From DQG towards DQG+T1+T2, one inequality at a time: CH₃S with C–S at 2.1 Å, (7e, 6o)

The model geometry is Cs, with these bond lengths in Å: C–S 1.79; C–H1, C–H3 1.10; C–H2 1.10. Angles: H1–C–H2 108°, H1–C–H3 110°, H2–C–S 107°. From there C–S is set to 2.1 Å, the pieces moving rigidly. H is the Coulomb Hamiltonian of 7 electrons in the 6 natural orbitals of a ²A′ CASSCF/cc-pVDZ solution, with 9 inner orbitals (7 a′, 2 a″) kept full. This finite model is defined by its integrals in double precision, and its lower bounds say nothing about the continuum.

Orbitals (Cs labels; main atomic weights):
1 (a″): on S; S 3p 88%
2 (a′): σ(C–H2); C 2p 45%, H2 1s 42%
3 (a′): σ(C–S); S 3p 55%, C 2p 37%
4 (a′): S 3p
5 (a′): σ*(C–S); S 3p 42%, C 2p 42%
6 (a′): σ*(C–H2); H2 1s 53%, C 2p 31%

The determinant Φ with occupations |222100⟩ and unpaired spins up lies at −437.0951 hartree. E is H's lowest doublet eigenvalue, in millihartree (mEh) from there, and −E will be called the correlation energy. Starting from the DQG lower bound, how much does each short violated inequality of type T1 or T2 buy?

Energy bounds are rounded outwards (lower ones down, upper ones up). The gaps and percentages that follow come from the printed numbers.

⟨H⟩ is linear in the one- and two-electron density matrices (the moments), so its minimum under conditions that every state obeys is a lower bound, here certified in interval arithmetic. The minimizing moments are called the optimum. With annihilators a, occupations n = a†a and their total N, ⟨B†B⟩ ≥ 0 for any linear combination B of monomials aa (D), a†a† (Q) or a†a (G). For aaa (T1) or a†aa (T2), the three-electron terms cancel in ⟨B†B + BB†⟩ ≥ 0. With S_z = S = 1/2, the sum rules are ⟨X(N↑ − 4)⟩ = ⟨X(N↓ − 3)⟩ = ⟨XS₊⟩ = 0 for X = 1 or a†a.

Full CI (115 ²A′ functions) gives a state Ψ with the leading weights |222100⟩ 0.956, |220120⟩ 0.027, |202102⟩ 0.0078, |221110⟩ 0.0038, |211111⟩ 0.0024, |211210⟩ 0.00036 and occupations 1.999, 1.980, 1.937, 1.000, 0.064, 0.020. Ψ proves E ≤ −46.7048 and is numerically exact, so a lower bound's gap to that is its own slack. DQG gives E ≥ −48.531, a gap of 3.9% of the correlation energy, and DQG+T1+T2 gives E ≥ −46.7277 (0.049%, in 2.3 s). Each step below finds a few monomials that expose a violation in the last optimum, imposes the condition on all their combinations (a small block of its matrix), and minimizes again. Progress is given as a share of the way from DQG to DQG+T1+T2. Moments are uncertified, and those of the DQG optimum include the occupations 1.996, 1.978, 1.935, 1.003, 0.066, 0.021.

Step 1. The optimum violates T1 on orbitals 2 [σ(C–H2)], 5 [σ*(C–S)] and 6 [σ*(C–H2)]. For B = a₆↓a₅↑a₂↓ (braces are anticommutators), {B†, B} = n₂↓n₅↑n₆↓ + (1−n₂↓)(1−n₅↑)(1−n₆↓) = 1 − n₂↓ − n₅↑ − n₆↓ + n₂↓n₅↑ + n₂↓n₆↓ + n₅↑n₆↓ has the mean 0.0007 in Ψ, but −0.0015 in that optimum. Then E ≥ −48.477, up by 0.054, and 3.0% of the way.

Step 2. The optimum violates T2 on orbitals 2 [σ(C–H2)], 3 [σ(C–S)], 5 [σ*(C–S)] and 6 [σ*(C–H2)]. Take B₁ = a†₃↑a₆↓a₂↓ and B₂ = a†₆↑a₆↓a₅↓.
rounded mean of | Ψ | after step 1
{B₁†, B₁} = n₂↓(1−n₃↑)n₆↓ + (1−n₂↓)n₃↑(1−n₆↓) = n₃↑ − n₂↓n₃↑ + n₂↓n₆↓ − n₃↑n₆↓ | 0.0006 | 0.0001
{B₂†, B₂} = n₅↓(1−n₆↑)n₆↓ + (1−n₅↓)n₆↑(1−n₆↓) | 0.0006 | −0.0001
{B₁†, B₂} = [n₆↓ + (1−n₆↓)]a†₂↓a†₆↑a₅↓a₃↑ = a†₂↓a†₆↑a₅↓a₃↑ | 0.0002 | 0.0011
The last column's −0.0001 for B₂ is already impossible, and the cross term makes it worse. For B = B₁ − B₂, ⟨B†B + BB†⟩ = 0.0001 − 0.0001 − 2×0.0011 = −0.0022, against 0.0008 in Ψ. Then E ≥ −48.448, up by 0.029, and 4.6% of the way.

Step 3. The optimum violates T2 on orbitals 2 [σ(C–H2)], 3 [σ(C–S)], 5 [σ*(C–S)] and 6 [σ*(C–H2)]. Take B₁ = a†₂↑a₆↓a₃↓ and B₂ = a†₂↑a₅↓a₂↓.
rounded mean of | Ψ | after step 2
{B₁†, B₁} = (1−n₂↑)n₃↓n₆↓ + n₂↑(1−n₃↓)(1−n₆↓) = n₂↑ − n₂↑n₃↓ − n₂↑n₆↓ + n₃↓n₆↓ | 0.0388 | 0.0378
{B₂†, B₂} = (1−n₂↑)n₂↓n₅↓ + n₂↑(1−n₂↓)(1−n₅↓) | 0.0021 | 0.0010
{B₁†, B₂} = [(1−n₂↑) + n₂↑]a†₃↓a†₆↓a₅↓a₂↓ = a†₃↓a†₆↓a₅↓a₂↓ | −0.0073 | −0.0088
In the last column the cross term's size exceeds the Cauchy–Schwarz limit √(0.0378×0.0010) = 0.0061. For B = B₁ + 3B₂, ⟨B†B + BB†⟩ = 0.0378 + 9×0.0010 − 6×0.0088 = −0.0060, against 0.0139 in Ψ. Then E ≥ −48.431, up by 0.017, and 5.5% of the way.

Step 4. The optimum violates T1 on orbitals 1 [on S], 2 [σ(C–H2)] and 6 [σ*(C–H2)]. Take B₁ = a₂↓a₂↑a₁↓ and B₂ = a₆↓a₆↑a₁↓.
rounded mean of | Ψ | after step 3
{B₁†, B₁} = n₁↓n₂↑n₂↓ + (1−n₁↓)(1−n₂↑)(1−n₂↓) = 1 − n₁↓ − n₂↑ − n₂↓ + n₁↓n₂↑ + n₁↓n₂↓ + n₂↑n₂↓ | 0.9878 | 0.9895
{B₂†, B₂} = n₁↓n₆↑n₆↓ + (1−n₁↓)(1−n₆↑)(1−n₆↓) | 0.0088 | 0.0076
{B₁†, B₂} = [n₁↓ + (1−n₁↓)]a†₂↑a†₂↓a₆↓a₆↑ = a†₂↑a†₂↓a₆↓a₆↑ | −0.0894 | −0.0923
In the last column the cross term's size exceeds the Cauchy–Schwarz limit √(0.9895×0.0076) = 0.0867. For B = B₁ + 9B₂, ⟨B†B + BB†⟩ = 0.9895 + 81×0.0076 − 18×0.0923 = −0.0563, against 0.0914 in Ψ. Then E ≥ −48.429, up by 0.002, and 5.7% of the way.

Step 5. The optimum violates T1 on orbitals 2 [σ(C–H2)], 3 [σ(C–S)], 5 [σ*(C–S)] and 6 [σ*(C–H2)]. Take B₁ = a₆↓a₆↑a₃↓ and B₂ = a₆↓a₅↑a₂↓.
rounded mean of | Ψ | after step 4
{B₁†, B₁} = n₃↓n₆↑n₆↓ + (1−n₃↓)(1−n₆↑)(1−n₆↓) = 1 − n₃↓ − n₆↑ − n₆↓ + n₃↓n₆↑ + n₃↓n₆↓ + n₆↑n₆↓ | 0.0389 | 0.0372
{B₂†, B₂} = n₂↓n₅↑n₆↓ + (1−n₂↓)(1−n₅↑)(1−n₆↓) | 0.0007 | 0.0000
{B₁†, B₂} = [n₆↓ + (1−n₆↓)]a†₃↓a†₆↑a₅↑a₂↓ = a†₃↓a†₆↑a₅↑a₂↓ | −0.0032 | −0.0054
In the last column B₂ has a mean square of about zero, which by Cauchy–Schwarz leaves no room for such a cross term. For B = B₁ + 5B₂, ⟨B†B + BB†⟩ = 0.0372 + 25×0.0000 − 10×0.0054 = −0.0168, against 0.0244 in Ψ. Then E ≥ −48.391, up by 0.038, and 7.8% of the way.

Step 6. The optimum violates T1 on orbitals 2 [σ(C–H2)], 3 [σ(C–S)] and 6 [σ*(C–H2)]. Take B₁ = a₆↑a₃↓a₂↓ and B₂ = a₆↓a₃↑a₂↓.
rounded mean of | Ψ | after step 5
{B₁†, B₁} = n₂↓n₃↓n₆↑ + (1−n₂↓)(1−n₃↓)(1−n₆↑) = 1 − n₂↓ − n₃↓ − n₆↑ + n₂↓n₃↓ + n₂↓n₆↑ + n₃↓n₆↑ | 0.0008 | 0.0000
{B₂†, B₂} = n₂↓n₃↑n₆↓ + (1−n₂↓)(1−n₃↑)(1−n₆↓) | 0.0006 | −0.0001
{B₁†, B₂} = [n₂↓ + (1−n₂↓)]a†₃↓a†₆↑a₆↓a₃↑ = a†₃↓a†₆↑a₆↓a₃↑ | 0.0004 | 0.0009
The last column's −0.0001 for B₂ is already impossible, and the cross term makes it worse. For B = B₁ − B₂, ⟨B†B + BB†⟩ = 0.0000 − 0.0001 − 2×0.0009 = −0.0019, against 0.0006 in Ψ. Then E ≥ −48.368, up by 0.023, and 9.0% of the way.

Step 7. The optimum violates T1 on orbitals 2 [σ(C–H2)], 3 [σ(C–S)], 4 [S 3p], 5 [σ*(C–S)] and 6 [σ*(C–H2)]. Take B₁ = a₆↑a₄↓a₃↑ and B₂ = a₆↑a₅↑a₂↓.
rounded mean of | Ψ | after step 6
{B₁†, B₁} = n₃↑n₄↓n₆↑ + (1−n₃↑)(1−n₄↓)(1−n₆↑) = 1 − n₃↑ − n₄↓ − n₆↑ + n₃↑n₄↓ + n₃↑n₆↑ + n₄↓n₆↑ | 0.0290 | 0.0301
{B₂†, B₂} = n₂↓n₅↑n₆↑ + (1−n₂↓)(1−n₅↑)(1−n₆↑) | 0.0008 | −0.0002
{B₁†, B₂} = [n₆↑ + (1−n₆↑)]a†₃↑a†₄↓a₅↑a₂↓ = a†₃↑a†₄↓a₅↑a₂↓ | 0.0021 | 0.0048
The last column's −0.0002 for B₂ is already impossible, and the cross term makes it worse. For B = B₁ − 4B₂, ⟨B†B + BB†⟩ = 0.0301 − 16×0.0002 − 8×0.0048 = −0.0115, against 0.0250 in Ψ. Then E ≥ −48.359, up by 0.009, and 9.5% of the way.

Step 8. The optimum violates T2 on orbitals 1 [on S], 2 [σ(C–H2)], 3 [σ(C–S)], 4 [S 3p] and 5 [σ*(C–S)]. Take B₁ = a†₅↑a₂↓a₁↓ and B₂ = a†₃↑a₄↓a₁↓.
rounded mean of | Ψ | after step 7
{B₁†, B₁} = n₁↓n₂↓(1−n₅↑) + (1−n₁↓)(1−n₂↓)n₅↑ = n₅↑ + n₁↓n₂↓ − n₁↓n₅↑ − n₂↓n₅↑ | 0.9581 | 0.9589
{B₂†, B₂} = n₁↓(1−n₃↑)n₄↓ + (1−n₁↓)n₃↑(1−n₄↓) | 0.0005 | 0.0000
{B₁†, B₂} = −[n₁↓ + (1−n₁↓)]a†₂↓a†₃↑a₅↑a₄↓ = −a†₂↓a†₃↑a₅↑a₄↓ | −0.0135 | −0.0269
In the last column B₂ has a mean square of about zero, which by Cauchy–Schwarz leaves no room for such a cross term. For B = B₁ + 22B₂, ⟨B†B + BB†⟩ = 0.9589 + 484×0.0000 − 44×0.0269 = −0.2247, against 0.6061 in Ψ. Then E ≥ −48.335, up by 0.024, and 11% of the way.

Some later steps, taken in the same way:
step | type | the block's lowest eigenvalue | E ≥ | of the way | gap over −E
10 | T2 | −0.00057 | −48.317 | 12% | 3.5%
15 | T2 | −0.00039 | −48.263 | 15% | 3.3%
20 | T1 | −0.00062 | −48.189 | 19% | 3.2%
30 | T1 | −0.00042 | −48.028 | 28% | 2.8%
40 | T1 | −0.00015 | −47.961 | 32% | 2.7%

At step 10, withdrawing the block of step 1, 2, 3, 4, 5, 6, 7 or 8 would cost under 0.001, 0.003, 0.023, 0.005, 0.060, 0.013, 0.005 or 0.021 mEh. After step 40, the whole matrices still have an eigenvalue of −0.0017 in T1 and −0.0027 in T2.